Raising a lower bound with T1 and T2 operators, a few at a time: the π electrons of the cation C=[NH+]C1=BN1 with its B–N5 bond stretched to 2.20 Å

The cation C₂H₄BN₂⁺ (SMILES C=[NH+]C1=BN1, with its heavy atoms numbered from the left), with its B–N5 bond stretched from 1.41 to 2.20 Å. Bond lengths in Å: C1–N2 1.29; C3–N5 1.27. We keep 4 electrons in 5 localized RHF/6-31G orbitals, and freeze the other 30. Filled in the mean field: 1 = π(C1–N2), 2 = π(C3–N5). Empty: 3 = π*(C1–N2), 4 = p(B), 5 = π*(C3–N5).

Let a_p and b_p remove an up and a down electron from orbital p, and E_pq = a_p†a_q + b_p†b_q. Then H = Σ h_pq E_pq + ½ Σ (pq|rs) (E_pq E_rs − δ_qr E_ps) is defined by these rounded integrals, with h_pq = h_qp and (pq|rs) = (qp|rs) = (rs|pq). Any others are set to zero. That can drop small repulsion integrals, apart from their mean field, which we add to h. With that and the rounding, this H is only a model of the active space. Energies are in millihartree.
h11 = −1816, h22 = −1639, h33 = −1320, h44 = −895, h55 = −1330, h12 = −77, h13 = 164, h14 = 7, h15 = 7, h23 = −3, h24 = 72, h25 = −72, h34 = −13, h35 = 17, h45 = −64
(11|11) = 539, (11|22) = 240, (11|33) = 469, (11|44) = 181, (11|55) = 265, (22|22) = 475, (22|33) = 206, (22|44) = 269, (22|55) = 496, (33|33) = 531, (33|44) = 167, (33|55) = 221, (44|44) = 478, (44|55) = 268, (55|55) = 542
(12|12) = 5, (13|13) = 131, (15|15) = 16, (23|23) = 10, (24|24) = 20, (25|25) = 153, (35|35) = 9, (45|45) = 10
(11|12) = 2, (11|13) = −87, (11|15) = −50, (11|23) = −23, (11|24) = −14, (11|25) = 48, (11|34) = 2, (11|35) = 37, (11|45) = −11, (22|12) = 12, (22|13) = −38, (22|14) = −4, (22|15) = 31, (22|23) = 36, (22|24) = −45, (22|25) = −22, (22|34) = −7, (22|35) = −15, (22|45) = 4, (33|12) = −12, (33|13) = 32, (33|14) = 2, (33|15) = −39, (33|23) = −38, (33|24) = −8, (33|25) = 35, (33|34) = 4, (33|35) = 22, (33|45) = −7, (44|12) = 9, (44|13) = −12, (44|14) = −2, (44|15) = 13, (44|23) = 10, (44|24) = 41, (44|25) = 33, (44|34) = −2, (44|45) = −9, (55|12) = 14, (55|13) = −49, (55|14) = −4, (55|15) = 33, (55|23) = 37, (55|24) = −53, (55|25) = −14, (55|34) = −8, (55|35) = −14
(12|13) = −13, (12|15) = 3, (12|23) = 2, (12|25) = 19, (12|35) = 2, (12|45) = −5, (13|14) = 2, (13|15) = 17, (13|23) = −14, (13|24) = 7, (13|25) = −8, (13|34) = 2, (13|35) = −19, (13|45) = 3, (14|25) = −4, (15|23) = 7, (15|24) = −4, (15|35) = −9, (23|24) = −6, (23|25) = −16, (23|34) = −2, (23|35) = −4, (23|45) = 3, (24|25) = 11, (24|35) = 3, (25|34) = 3, (25|35) = 24, (25|45) = −35, (35|45) = −5

E₀ is the lowest energy of this finite-basis H for 4 electrons with total spin 0. ⟨H⟩ is linear in the moments γ_pq = ⟨E_pq⟩ and Γ(pq|rs) = ⟨E_pq E_rs⟩ − δ_qr γ_ps, the spin-free one- and two-electron reduced density matrices (RDMs). As H is real, we can take the state to be real, with γ_pq = γ_qp and Γ(pq|rs) = Γ(rs|pq) = Γ(qp|sr). Minimizing ⟨H⟩ over all values of the moments that meet a chosen set of necessary conditions is a semidefinite program, and gives a lower bound (the variational 2-RDM method, or bootstrap).

Our operators are the excitations E_pq, the triplet excitations M_pq = √6 b_p†a_q, the singlet pairs S_pq = b_q a_p + b_p a_q, the triplet pairs T_pq = √6 a_q a_p, the hole pairs S† and T†, and c_p = √2 a_p and c†. The square roots only clear fractions. Averaging a state over all directions of its spin leaves γ and Γ unchanged, so we always do so, for trial states too. Then γ and Γ determine the averages of our operators' products, through ⟨a_p†a_q⟩ = γ_pq/2, ⟨a_p†b_r†b_s a_q⟩ = [2Γ(pq|rs) + Γ(ps|rq)]/6 and ⟨a_p†a_r†a_s a_q⟩ = [Γ(pq|rs) − Γ(ps|rq)]/6, and the same with a and b exchanged.

The N-representability conditions that we impose are:
- Sum rules, two for the number of electrons and one for the total spin: Σ γ_pp = 4, Σ_r Γ(pq|rr) = 3γ_pq and Σ_r Γ(pr|rq) = 0.
- The square O†O has ⟨O†O⟩ ≥ 0 for every real combination O of the operators in a chosen basis, so that their moment matrix ⟨A†B⟩ is positive semidefinite. It has a block for each type of operator, and the constant 1 counts as type E. Complete blocks give the P (S, T), Q (S†, T†) and G (E, M) conditions.

For a cubic operator O, the three-body terms cancel in the anticommutator {O†, O} = O†O + OO†, which we take as its square. So ⟨{O†, O}⟩ ≥ 0 is one more condition on the same moments (Erdahl). Cubic operators in the basis get blocks of their own, with entries ⟨{A†, B}⟩. The blocks Ec and Ma hold the products E_pq c_r (spin 1/2) and M_pq a_r (spin 3/2), and if complete they give the T2 condition. Sc and Ta hold S_pq c_r (spin 1/2) and T_pq a_r (spin 3/2), and give T1. Not all are independent, as S_pq c_r + S_qr c_p + S_rp c_q = 0.

This H is small enough to diagonalize, so we do that first. To make a trial state, we take the main kets of the exact lowest state, and optimize and round their amplitudes. This trial state, which we don't normalize, gives an upper bound. In its kets, pq creates the singlet pair a_p†b_q† + a_q†b_p†, and pp creates a_p†b_p†.
ψ = 1000|11 22⟩ − 208|11 55⟩ − 170|22 33⟩ + 44|11 35⟩ + 44|13 22⟩ − 38|11 45⟩ − 36|12 33⟩ + 36|33 55⟩ − 23|15 23⟩ − 18|11 44⟩ − 15|11 33⟩ + 12|11 34⟩ − 12|22 35⟩ − 11|13 55⟩ − 8|11 23⟩ − 8|12 55⟩ − 8|13 24⟩ − 8|15 22⟩ − 7|11 24⟩ − 7|12 45⟩ + 7|15 33⟩ − 7|22 55⟩ + 6|33 45⟩ − 5|22 34⟩ − 4|13 25⟩ + 4|24 33⟩ + 3|14 22⟩ − 3|14 23⟩ + 3|14 33⟩ − 3|23 55⟩ + 3|33 44⟩ − 2|25 33⟩ − |12 44⟩ + |15 34⟩
Its energy is U ≈ −5005.601, and its correlation energy, counted from its first ket, is 60. The orbitals hold 1.94, 1.90, 0.07, 0.00 and 0.09 electrons. By the gap we mean U minus the lower bound, and by a gain or loss a rise or fall of the lower bound. We also use E₀ to judge our progress and decide when to stop.

We start with every linear and quadratic operator in the basis. The bound is then −5006.794.

At each step we look for single operators or small groups that would rule out the current minimizer, and shortlist them, mainly by cheap estimates that use ψ. We try each candidate by solving again, and keep the one that raises the bound most per operator. Those that we show or work through are picked afterwards: the winner, and a sample that favours large gains and violations. Choices are made before rounding, and ties or very near ties are broken arbitrarily. Gains, losses and computed bounds follow from the rounded gaps, so a very small gain or loss shows as zero. Moments, matrix entries, weights and other diagnostics are each rounded from unrounded values, so they can disagree in the last digits, or show as zero when small. Numbers are computed in floating point unless they are called proved. Proved bounds are rounded outwards, and the windows between them come from the printed numbers, as do percentages. By the minimizer we mean the optimal moments, taken near their analytic centre if they aren't unique.

In tables, O combines the new operators, and perhaps some already in the basis, so that its square has a negative average at the minimizer.

Step 1, showing only what we keep:
step | gap | add | O | ⟨{O†, O}⟩ | in ψ | gain
1 | 1.193 | S15c2, S22c3 | S15c2 − 0.2 S22c3 | −0.013 | 0.0085 | 0.243

The dual solution is a certificate: it writes ⟨H⟩ as the bound plus nonnegative terms, such as weighted squares. A term's slack is its value in ψ, so the slacks add up to the gap and show where the bound, or ψ, falls short. In a tight certificate, an operator's square can therefore have a large weight only if the operator nearly annihilates ψ. A certificate's split into squares isn't unique, so squares that we quote in different places can come from different splits.

Step 2. The gap is 0.950. We try 50 candidates, and show 6.
Slack in each block or other part of the certificate, leaving out any that rounds to zero: E 0.30, M 0.22, S 0.15, S† 0.09, T 0.04, Sc 0.15.
The off-diagonal moments that lower the minimizer's energy most, relative to ψ, are Γ(22|23) = −0.019 (−0.011 in ψ; coefficient 72 in ⟨H⟩, counting every term with this moment), γ25 = 0.004 (0.001 in ψ; coefficient −144 in ⟨H⟩) and Γ(11|15) = −0.008 (−0.013 in ψ; coefficient −100 in ⟨H⟩).
Gains from some candidates: M31a3, M31a5 and M52a3 → 0.066; S11c3, S11c5 and S23c1 → 0.112; S13c2 → 0.041; S23c1 → 0.037; S25c4 → 0.006; S33c5 → 0.036.
A larger group can help where its members can't. So when progress is slow, we may also add many of a block's operators at once, and repeatedly drop those that the certificate needs least. Of the groups along the way that are small enough for one step (never over 14) and keep over 15% of the gain that the pruning starts with, we take the one that gains most per operator. Blocks that are hardly violated or lack fewer than four operators are left out. A dash means that the operators added gain too little to be worth pruning, or that pruning left no such group. In block Ec the pruning starts from only 64 of the missing operators.
block | lowest eigenvalue if complete | missing operators | gain from all | group left by pruning | its gain | per operator
Ec | −0.020 | 125 | 0.924 | E15c3, E21c1, E22c3, E25c3, E32c3, E32c5, E33c2, E35c2, E51c3, E51c5, E53c1, E53c2 | 0.112 | 0.0093
Ma | −0.020 | 50 | 0.864 | M12a3, M21a2, M21a3, M21a5, M22a5, M32a5, M41a2, M51a2 | 0.231 | 0.029
Sc | −0.022 | 48 | 0.863 | S11c3, S11c5, S15c3, S22c1, S25c3, S33c2, S34c2, S35c1, S35c2, S55c2 | 0.420 | 0.042
We keep S11c3, S11c5, S15c3, S22c1, S25c3, S33c2, S34c2, S35c1, S35c2 and S55c2.

Steps 3 to 6, showing only what we keep:
step | gap | add | O | ⟨{O†, O}⟩ | in ψ | gain
3 | 0.530 | S12c5 | S11c3 + 0.7 S12c5 + 0.2 S11c5 | −0.0025 | 0.0017 | 0.072
4 | 0.458 | S22c5 | S11c3 + 0.7 S12c5 − 0.3 S15c2 + 0.3 S22c5 + 0.18 S11c5 | −0.00087 | 0.0021 | 0.026
5 | 0.432 | S33c5 | S12c5 + 0.3 S22c5 − 0.1 S11c5 − 0.05 S33c5 | −0.0018 | 0.0019 | 0.022
6 | 0.410 | S55c1 | (no short one found with round coefficients and a sizeable violation) | – | – | 0.025

Step 7. The gap is 0.385. We try 37 candidates, and show 3.
Terms with most slack, taking at most one from each block: the square of E33 + 0.99 E11 − 0.68 E22 − 0.68 + … with weight 57 has 0.06; the square of S15c3 − 0.77 S12c5 − 0.63 S35c1 − 0.61 S11c3 + … with weight 22 has 0.06; the square of S25 − 0.83 S13 + 0.5 S14 − 0.32 S15 + … with weight 48 has 0.040.
Off the diagonal, the energy is lowered most by γ25 = 0.0031 (0.0007 in ψ; coefficient −144 in ⟨H⟩), Γ(22|23) = −0.016 (−0.011 in ψ; coefficient 72 in ⟨H⟩), Γ(11|15) = −0.0107 (−0.0134 in ψ; coefficient −100 in ⟨H⟩) and Γ(15|15) = −0.023 (−0.014 in ψ; coefficient 16 in ⟨H⟩).
add | O | ⟨{O†, O}⟩ | in ψ | gain
S13c2, S23c1, S33c1 | S23c1 − S33c1 + 0.5 S35c1 − 0.4 S13c2 − 0.1 S11c5 + 0.1 S55c1 | −0.0048 | 0.0033 | 0.037
S23c1, S33c1 | S23c1 − 0.7 S33c1 + 0.4 S35c1 − 0.1 S11c5 + 0.1 S55c1 | −0.0021 | 0.0031 | 0.034
S23c4 | (no short one found with round coefficients and a sizeable violation) | – | – | 0.022
We keep S23c4, which takes three electrons from π(C3–N5), π*(C1–N2) and p(B).

Step 8. The gap is 0.363. We try 35 candidates, and show 5.
Slack by part: E 0.124, M 0.029, S 0.086, S† 0.015, T 0.018, Sc 0.091.
add | O | ⟨{O†, O}⟩ | in ψ | gain
S13c4, S23c1, S33c1 | S23c1 − 0.8 S33c1 + 0.6 S35c1 + 0.5 S11c3 + 0.2 S13c4 + 0.12 S55c1 | −0.00072 | 0.0042 | 0.049
S23c1 | S11c3 − 0.6 S15c2 − 0.6 S23c1 + 0.36 S15c3 + 0.26 S11c5 + 0.14 S22c5 | −0.00018 | 0.0014 | 0.012
S23c1, S33c1 | S23c1 − 0.7 S33c1 + 0.4 S35c1 − 0.1 S11c5 + 0.09 S55c1 | −0.00085 | 0.0030 | 0.023
S23c1, S33c1, S45c1 | S23c1 − 0.7 S33c1 + 0.4 S35c1 − 0.1 S11c5 + 0.09 S55c1 + 0.05 S45c1 | −0.0012 | 0.0031 | 0.044
S45c2 | (no short one found with round coefficients and a sizeable violation) | – | – | 0.017
We keep S45c2, which takes three electrons from π(C3–N5), p(B) and π*(C3–N5). Since S45c2 takes an electron from the nearly empty p(B), and its adjoint puts an electron into the nearly full π(C3–N5), both nearly annihilate ψ, and its square averages to only 0.027 there.

Step 9. The gap is 0.346. We try 34 candidates, and show 4.
The minimizer has γ23 = −0.0143 (−0.0116 in ψ; coefficient −6 in ⟨H⟩). For A = S23c1, B = S33c1, C = S35c2 and D = S11c5,
⟨{A†, A}⟩ = 4 − 2γ11 − 2γ22 − 2γ33 + Γ(11|22) + Γ(11|33) + 2Γ(22|33) + 2Γ(23|32) = 0.01467
⟨{A†, B}⟩ = −4γ23 + 2Γ(11|23) + 4Γ(23|33) = 0.00594, ⟨{B†, B}⟩ = 8 − 4γ11 − 8γ33 + 4Γ(11|33) + 4Γ(33|33) = 0.01312
⟨{A†, C}⟩ = γ15 + Γ(12|25) − Γ(13|35) − Γ(15|33) = 0.00386, ⟨{B†, C}⟩ = 2Γ(12|35) = −0.00317, ⟨{C†, C}⟩ = 4 − 2γ22 − 2γ33 − 2γ55 + Γ(22|33) + Γ(22|55) + 2Γ(33|55) + 2Γ(35|53) = 0.0257
⟨{A†, D}⟩ = −2Γ(12|53) − 2Γ(13|52) = 0.06727, ⟨{B†, D}⟩ = −4Γ(13|53) = −0.0203, ⟨{C†, D}⟩ = −2Γ(12|13) = 0.0046, ⟨{D†, D}⟩ = 8 − 8γ11 − 4γ55 + 4Γ(11|11) + 4Γ(11|55) = 0.554
So O = A − 0.7B − 0.2C − 0.15D has ⟨{O†, O}⟩ = −0.00032, against 0.0027 in ψ.
Adding S23c1 and S33c1 gains 0.028, and separately they gain 0.016 and 0.004.
Other candidates:
add | O | ⟨{O†, O}⟩ | in ψ | gain
S22c4, S23c1, S33c1 | S23c1 − 0.7 S33c1 + 0.4 S35c1 − 0.1 S11c5 + 0.1 S55c1 + 0.001 S22c4 | −0.0014 | 0.0031 | 0.039
S23c1 | S11c3 − 0.43 S23c1 − 0.33 S15c2 + 0.26 S11c5 + 0.21 S15c3 + 0.01 S33c5 | −0.00019 | 0.00092 | 0.016
S23c1, S33c1, S55c3 | S23c1 − 0.7 S33c1 + 0.4 S35c1 − 0.1 S11c5 + 0.1 S55c1 + 0.01 S55c3 | −0.0021 | 0.0023 | 0.040
We keep S23c1, which takes three electrons from π(C1–N2), π(C3–N5) and π*(C1–N2). Since S23c1 takes an electron from the nearly empty π*(C1–N2), and its adjoint puts an electron into the nearly full π(C1–N2), both nearly annihilate ψ, and its square averages to only 0.013 there. The new certificate has S23c1 in the square of S12c5 + 0.82 S11c3 + 0.5 S15c3 − 0.49 S23c1 + …, with weight 15.

Step 10. The gap is 0.330. We try 32 candidates, and show 4.
add | O | ⟨{O†, O}⟩ | in ψ | gain
S11c2, S24c1, S33c1 | S33c1 − 0.5 S23c1 − 0.2 S24c1 + 0.1 S11c5 − 0.07 S55c1 + 0.02 S11c2 | −0.00070 | 0.0025 | 0.033
S11c4, S13c2, S33c1 | S33c1 − 0.9 S23c1 + 0.4 S13c2 + 0.3 S35c2 + 0.16 S11c5 − 0.06 S11c4 | −0.0016 | 0.0022 | 0.041
S13c2, S24c1, S33c1 | S33c1 − 0.8 S23c1 + 0.3 S13c2 + 0.14 S11c5 − 0.1 S24c1 − 0.06 S55c1 | −0.00037 | 0.0034 | 0.026
S33c1 | S23c1 − 0.7 S33c1 + 0.4 S35c1 − 0.1 S11c5 − 0.1 S22c5 + 0.1 S55c1 | −0.00055 | 0.0028 | 0.012
We keep S11c4, S13c2 and S33c1.

Step 11. The gap is 0.289. We try 23 candidates, and show 1.
add | O | ⟨{O†, O}⟩ | in ψ | gain
S22c4 | (no short one found with round coefficients and a sizeable violation) | – | – | 0.017
We keep S22c4, which takes three electrons from π(C3–N5) and p(B).

Step 12. The gap is 0.272. We try 24 candidates, and show 1.
Slack by part: E 0.109, M 0.022, S 0.042, S† 0.007, T 0.010, Sc 0.082.
Terms with most slack: the square of E13 − 0.86 E25 + 0.84 E24 − 0.59 E55 + … with weight 55 has 0.044; the square of S35c1 − 0.99 S15c3 − 0.84 S22c5 + 0.77 S23c1 + … with weight 17 has 0.040.
add | O | ⟨{O†, O}⟩ | in ψ | gain
S44c5 | (no short one found with round coefficients and a sizeable violation) | – | – | 0.035
We keep S44c5, which takes three electrons from p(B) and π*(C3–N5).

Step 13. The gap is 0.237. We try 26 candidates, and show 2.
add | O | ⟨{O†, O}⟩ | in ψ | gain
S11c2 | S33c1 − 0.4 S13c2 + 0.3 S23c1 + 0.058 S11c2 − 0.04 S55c1 + 0.01 S22c1 | −0.00011 | 0.0012 | 0.010
S33c4, S55c4 | (no short one found with round coefficients and a sizeable violation) | – | – | 0.027
We keep S33c4 and S55c4. To see why S11c4 and S33c4 go together, note that (S11c4)†|22 33⟩ = (S33c4)†|11 22⟩. These kets have amplitudes −170 and 1000 in ψ, so they cancel in the adjoint of S11c4 + 0.17 S33c4. Its square averages to 0.017 in ψ, against 0.24 for S11c4 alone.

Step 14. The gap is 0.210. We try 21 candidates, and show 2.
add | O | ⟨{O†, O}⟩ | in ψ | gain
S11c2 | S33c1 − 0.4 S13c2 + 0.3 S23c1 + 0.06 S11c2 − 0.04 S55c1 + 0.01 S22c1 | −0.00011 | 0.0012 | 0.006
S15c4, S34c5, S55c3 | (no short one found with round coefficients and a sizeable violation) | – | – | 0.052
We keep S15c4, S34c5 and S55c3. Note that (S22c5)†|11 35⟩ = −(S55c3)†|11 22⟩. These kets have amplitudes 44 and 1000 in ψ, so they cancel in the adjoint of S22c5 + 0.044 S55c3. Its square averages to 0.019 in ψ, against 0.034 for S22c5 alone.

Step 15. The gap is 0.158. We try 17 candidates, and show 1.
Slack by part: E 0.061, M 0.014, S 0.026, S† 0.003, T 0.005, Sc 0.049.
add | O | ⟨{O†, O}⟩ | in ψ | gain
S12c4 | (no short one found with round coefficients and a sizeable violation) | – | – | 0.014
We keep S12c4, which takes three electrons from π(C1–N2), π(C3–N5) and p(B).

Step 16. The gap is 0.144. We try 15 candidates, and show 1.
Terms with most slack: the square of E25 − 0.61 E24 + 0.27 E15 − 0.26 E33 + … with weight 128 has 0.029; the square of S15c3 − 0.95 S23c1 + 0.65 S12c5 − 0.48 S13c2 + … with weight 26 has 0.016; the square of S55 + 0.74 S25 − 0.64 S13 − 0.58 S33 + … with weight 42 has 0.010.
add | O | ⟨{O†, O}⟩ | in ψ | gain
S34c1 | (no short one found with round coefficients and a sizeable violation) | – | – | 0.013
We keep S34c1, which takes three electrons from π(C1–N2), π*(C1–N2) and p(B).

Steps 17 to 19, showing only what we keep:
step | gap | add | O | ⟨{O†, O}⟩ | in ψ | gain
17 | 0.131 | S11c2, S13c4 | (no short one found with round coefficients and a sizeable violation) | – | – | 0.009
18 | 0.122 | S35c4, S44c3 | (no short one found with round coefficients and a sizeable violation) | – | – | 0.019
19 | 0.103 | S14c2 | (no short one found with round coefficients and a sizeable violation) | – | – | 0.004

With 36 operators added, the bound is −5005.700 and the gap is 0.099. We stop here, because little is left to gain in this way.

Gains from completing one block: Ec → 0.073; Ma → 0.026; Sc → 0.012; Ta → 0.000.
Completing every cubic block would leave a gap of 0.026.

To see which of the first 18 choices still matter, we take each out of the final basis in turn:
operators | gain when added | loss if removed now
S15c2, S22c3 | 0.243 | 0.029
S11c3, S11c5, S15c3, S22c1, S25c3, S33c2, S34c2, S35c1, S35c2, S55c2 | 0.420 | 0.413
S12c5 | 0.072 | 0.024
S22c5 | 0.026 | 0.046
S33c5 | 0.022 | 0.020
S55c1 | 0.025 | 0.006
S23c4 | 0.022 | 0.003
S45c2 | 0.017 | 0.016
S23c1 | 0.016 | 0.036
S11c4, S13c2, S33c1 | 0.041 | 0.079
S22c4 | 0.017 | 0.007
S44c5 | 0.035 | 0.042
S33c4, S55c4 | 0.027 | 0.046
S15c4, S34c5, S55c3 | 0.052 | 0.041
S12c4 | 0.014 | 0.011
S34c1 | 0.013 | 0.005
S11c2, S13c4 | 0.009 | 0.018
S35c4, S44c3 | 0.019 | 0.020

The sum-of-squares certificate for the conditions that we chose, rounded to rational numbers and verified in exact arithmetic, proves E₀ ≥ −5005.700. These are some of its main squares:
weight | operator | slack
71 | S12c5 + 0.75 S15c2 − 0.52 S13c2 + 0.29 S15c3 + … | 0.006
50 | S22c5 − 0.26 S11c3 + 0.26 S55c2 + 0.25 S13c2 + … | 0.005
47 | S23c1 − 0.29 S33c1 + 0.29 S11c4 + 0.25 S35c1 + … | 0.006
43 | S13c2 − 0.56 S11c4 + 0.32 S15c2 + 0.32 S11c3 + … | 0.006
23 | S15c2 − 0.54 S11c3 + 0.22 S11c4 − 0.14 S15c3 + … | 0.003
22 | S35c1 + 0.34 S11c3 − 0.29 S22c4 − 0.19 S34c1 + … | 0.003

With the trial state, we have proved −5005.700 ≤ E₀ ≤ −5005.600, a window of 0.100, or 0.17% of ψ's correlation energy. Our earlier diagonalization gave E₀ ≈ −5005.627, so the lower bound is off by 0.073 and the upper by 0.027.